Lower bounds from spin-reflection positivity for a 12-site piece of the square lattice in the attractive Hubbard model

The sites, with one orbital each, lie on a square grid:

 1   2   3   4
 5       6   7   8
 9  10  11  12

The 14 nearest-neighbour bonds are 1–2–3–4, 6–7–8, 9–10–11–12, 1–5, 3–6, 4–7, 5–9, 6–11 and 7–12. The Hamiltonian is H = −t Σ hᵢⱼ + Σ εᵢnᵢ + U Σ nᵢ↑nᵢ↓, where hᵢⱼ = Σσ (c†ᵢσ cⱼσ + h.c.) hops along a bond. Here t = 1 and U = −4, so energies are in units of t. The site energy εᵢ is −3 on sites 3 and 11, and 0 elsewhere.

E(N) is the lowest energy of this finite lattice model with N electrons. We certify E(12) and its even neighbours.

Bounds are rounded outwards (lower ones down, upper ones up), unless marked ≈. Differences and percentages come from the printed numbers.

Every multiplet of 12 electrons has a state with six of each spin. Its amplitudes form a 924×924 matrix W, indexed by the up and down occupations a and b. H acts as L(W) = TW + WT + D∘W, where T is the one-body operator for six spinless fermions, ∘ multiplies entries and D(a, b) = −4a·b. So D is minus a Gram matrix.

Replacing a Hermitian W by |W| can't raise that term and changes no other, so some lowest state has W₀ ⪰ 0 (Lieb). If W ≻ 0 and L(W) ⪰ eW, then E(12) tr(W₀W) = tr(W₀L(W)) ≥ e tr(W₀W). This matrix form of Barta's bound needs only 924×924 factorizations for 853,776 amplitudes. The one-electron levels are −4.133, −3.582, −1.798, −1.524, −0.860, 0 (twice), 0.279, 0.446, 1.163, 1.754 and 2.255. W = 1 has L(W) = 2T − 24, so the lowest six give e ≈ 2×(−11.897) − 24 = −47.794. The best determinant found gives −40.84177 and a converged Lanczos vector −41.62180. Errors below are measured from the latter, as shares of the correlation energy between the two, 0.78003.

The matrix exp(−βT) is a number-projected BCS state, and multiplying its entries by exp(−gD), a Gutzwiller factor, keeps it positive. With tr W² = 1 and δ = 10⁻⁷ added to the diagonal, the largest e and the Rayleigh quotient bracket E(12) (a dash is below −100):

β | g = 0 | g = 0.05 | g = 0.1 | g = 0.2 | g = 0.3
0.3 | [−43.5, −39.0] | [−43.6, −38.6] | [−44.1, −38.1] | [−45.1, −37.1] | [−45.9, −36.2]
0.5 | [−59, −40.3] | [−43.4, −40.4] | [−42.9, −40.2] | [−44.0, −39.2] | [−45.2, −38.2]
0.7 | [–, −40.3] | [−52, −40.83] | [−42.52, −40.93] | [−43.3, −40.3] | [−44.7, −39.2]
1.5 | [–, −39.2] | [−81, −40.4] | [−53, −41.07] | [−45.3, −41.26] | [−45.4, −40.4]
3 | [–, −38.6] | [−94, −39.8] | [−68, −40.66] | [−54, −41.18] | [−50.2, −40.6]
10 | [–, −38.0] | [–, −39.2] | [–, −40.1] | [–, −40.84] | [–, −40.4]

The best lower bound here, at β = 0.7 and g = 0.1, errs by 115%, and the best upper bound, at β = 1.5 and g = 0.2, by 46%. Lanczos vectors grown from W = 1 needn't be positive, so δ is tuned for their lower bounds.

steps | least eigenvalue of W | δ | E(12) ≥ | error | E(12) ≤ | error
4 | −0.02 | 0.03 | −43.75 | 273% | −40.016 | 206%
8 | −0.009 | 0.1 | −43.30 | 215% | −41.317 | 39%
12 | −0.02 | 0.1 | −44.11 | 319% | −41.561 | 7.8%
16 | −0.002 | 0.03 | −44.97 | 429% | −41.608 | 1.8%
24 | −0.003 | 0.1 | −45.50 | 497% | −41.6167 | 0.65%
32 | −10⁻⁴ | 0.001 | −42.77 | 147% | −41.6195 | 0.29%
48 | −2×10⁻⁴ | 0.001 | −42.76 | 146% | −41.62169 | 0.014%

After 131 Lanczos steps, W's eigenvalues begin 0.632, 0.387, 0.342, 0.215 and 0.177, and two of the 924 are below 10⁻⁷. With δ = 10⁻⁹ it proves −41.62182 ≤ E(12) ≤ −41.62180, in 11 s. Other sectors go the same way.

N | size of W | free electrons | E(N) ≥ | E(N) ≤ | E(N) − E(N − 2)
6 | 220 | −19.026 | −27.5238 | −27.5237 | –
8 | 495 | −22.074 | −33.0009 | −33.0008 | [−5.4772, −5.4770]
10 | 792 | −23.794 | −37.8108 | −37.8107 | [−4.8100, −4.8098]
12 | 924 | −23.794 | −41.6219 | −41.6218 | [−3.8112, −3.8110]
14 | 792 | −23.794 | −45.3914 | −45.3913 | [−3.7696, −3.7694]
16 | 495 | −23.236 | −49.1249 | −49.1248 | [−3.7336, −3.7334]

So at N = 12 the next pair costs 0.0414 to 0.0418 more than the last, against 0.000 for free electrons.